Grand potential of free fermions on the kagome lattice at T = 1/2

The infinite kagome lattice has sites A, B and C in each cell (r₁,r₂). The bonds are A–B, A–B(−1,0), A–C, A–C(0,−1), B–C, B–C(1,−1) and their translates, where a bare letter means cell 0. Spinless fermions hop with the one-particle matrix h, whose elements are −1 on every bond, with site energies 2 on A and 0 on B, C measured from the chemical potential. With Boltzmann's constant 1, bound W = 1/3 − T ln 2 − Ω, where Ω is the grand potential per site.

Bounds are rounded outwards (lower ones down, upper ones up), and the gaps between them come from the printed numbers.

Over h's eigenvalues ε, Ω = ⟨ε⟩/2 − T⟨ln 2cosh(ε/2T)⟩. So W is the mean of g(x) = (1/2) ln cosh(√x) over the spectrum of x = h². As a sum of T ln(1 + x/ν²) over Matsubara frequencies ν, g has derivatives of alternating sign. The absolute entries of h map the site weights (3, 2, 2) to (14, 10, 10), at most 5 times as much, so x ≤ 25.

Summing the squares in a row of hᵏ gives the diagonal of h²ᵏ.
At A, h²: 2² + 4×1² = 8; h⁴: 8² + 12×1² = 76; h⁶: 20² + 4×9² + 6×2² + 12×1² = 760; h⁸: 76² + 4×15² + 4×13² + 4×10² + 8×2² + 20×1² = 7804.
At B and C, h²: 4×1² = 4; h⁴: 4² + 12×1² = 28; h⁶: 2×9² + 2×5² + 4×2² + 12×1² = 240; h⁸: 28² + 2×13² + 2×12² + 4×11² + 2×10² + 2×7² + 2×3² + 10×2² + 18×1² = 2268.

For k = 0, 1, …, the moments mₖ = ⟨xᵏ⟩ begin 1, 16/3, 44, 1240/3, 12340/3, 126656/3, 441792, 14059712/3. The means of (25 − x)xᵏ begin 59/3, 268/3, 2060/3, 6220, 181844/3, 1841024/3.

A Gauss, Radau or Lobatto rule replaces the spectrum by a few weighted nodes with the same moments up to order K, fixing none, one or both ends of x's range as nodes. The others are the roots of a polynomial that is orthogonal under the weight which vanishes at those ends. The rule integrates a Hermite interpolant of g, whose remainder has one sign, so rules with a node at 0 give lower bounds and the others upper bounds.
K = 1: Lobatto gives (59/75) g(0) + (16/75) g(25), so W ≥ 0.459.
   Gauss gives g(16/3), so W ≤ 0.814.
K = 2: Radau gives (35/99) g(0) + (64/99) g(33/4), so W ≥ 0.705.
   Radau gives 0.9613 g(268/59) + (140/3621) g(25) ≈ 0.6980 + 0.0833, so W ≤ 0.782.
K = 3: Lobatto gives 0.3218 g(0) + 0.6713 g(515/67) + 0.006943 g(25) ≈ 0 + 0.699 + 0.015, so W ≥ 0.714.
   Gauss, from the roots of 35x² − 402x + 604, gives 0.5516 g(1.778) + 0.4484 g(9.708) ≈ 0.195 + 0.544, so W ≤ 0.739.
K = 4: Radau, from the roots of 151x² − 2110x + 5705, gives 0.1921 g(0) + 0.4508760 g(3.665116) + 0.357070 g(10.3084) ≈ 0 + 0.28017 + 0.44976, so W ≥ 0.7299.
   Radau, from the roots of 12429x² − 137215x + 189320, gives 0.525835 g(1.6164) + 0.473197 g(9.4235) + 0.000968102 g(25) ≈ 0.17193 + 0.56282 + 0.00208, so W ≤ 0.7369.
K = 5: Lobatto, from the roots of 23665x² − 321706x + 825095, gives 0.1812 g(0) + 0.44418 g(3.4304) + 0.37447 g(10.164) + 0.0001425 g(25) ≈ 0 + 0.26280 + 0.46746 + 0.00031, so W ≥ 0.7305.
   Gauss, from the roots of 3287x³ − 55310x² + 231913x − 161856, gives 0.357505 g(0.868543) + 0.340894 g(5.33850) + 0.3016 g(10.62) ≈ 0.06846 + 0.27735 + 0.38713, so W ≤ 0.7330.
K = 6: Radau, from the roots of 13488x³ − 273943x² + 1608142x − 2439209, gives 0.1398 g(0) + 0.358574 g(2.34611) + 0.2545 g(7.086) + 0.247169 g(10.8779) ≈ 0 + 0.158530 + 0.251149 + 0.322109, so W ≥ 0.73178.
   Radau, from the roots of 22426594x³ − 365768509x² + 1454221121x − 927599592, gives 0.33713 g(0.78563) + 0.34541 g(5.0050) + 0.31743 g(10.519) + 2.602×10⁻⁵ g(25) ≈ 0.05902 + 0.26862 + 0.40499 + 0.00006, so W ≤ 0.73269.

Gaps are relative to the last row's midpoint, W ≈ 0.732, and some odd K are skipped.
K | W ≥ | W ≤ | gap/W
6 | 0.73178 | 0.73269 | 0.12%
7 | 0.73186 | 0.73217 | 0.042%
8 | 0.73201 | 0.73214 | 0.018%
10 | 0.732050 | 0.732068 | 0.0025%
12 | 0.7320545 | 0.7320570 | 0.00034%
14 | 0.73205526 | 0.73205561 | 4.8×10⁻⁵%
These rules and 20 exact moments took 0.1 s. The high-temperature series begins 4/3 − 11/6 + 124/27 − 10489/756 ≈ −9.782, with growing terms. Over a range of T, K = 8 gives:
T | W ≥ | W ≤
2 | 0.308470 | 0.308471
1 | 0.520995 | 0.520997
1/2 | 0.73201 | 0.73214
1/4 | 0.8739 | 0.8764
1/8 | 0.9504 | 0.9588

Now reverse the hopping's sign on the bonds A–B(−1,0) and B–C and their translates.
At A, h²: 2² + 4×1² = 8; h⁴: 8² + 4×3² + 8×1² = 108; h⁶: 28² + 4×13² + 4×6² + 4×4² + 2×2² + 12×1² = 1688.
At B and C, h²: 4×1² = 4; h⁴: 4² + 2×3² + 10×1² = 44; h⁶: 2×13² + 2×9² + 8² + 6×4² + 4×2² + 12×1² = 688.
The moments become 1, 16/3, 196/3, 3064/3, 53300/3, 986656/3, …, first differing at m₂. With the same K for both models, it takes K = 3 to prove that this raises Ω, by W ≤ 0.687 against the old bound, W ≥ 0.714.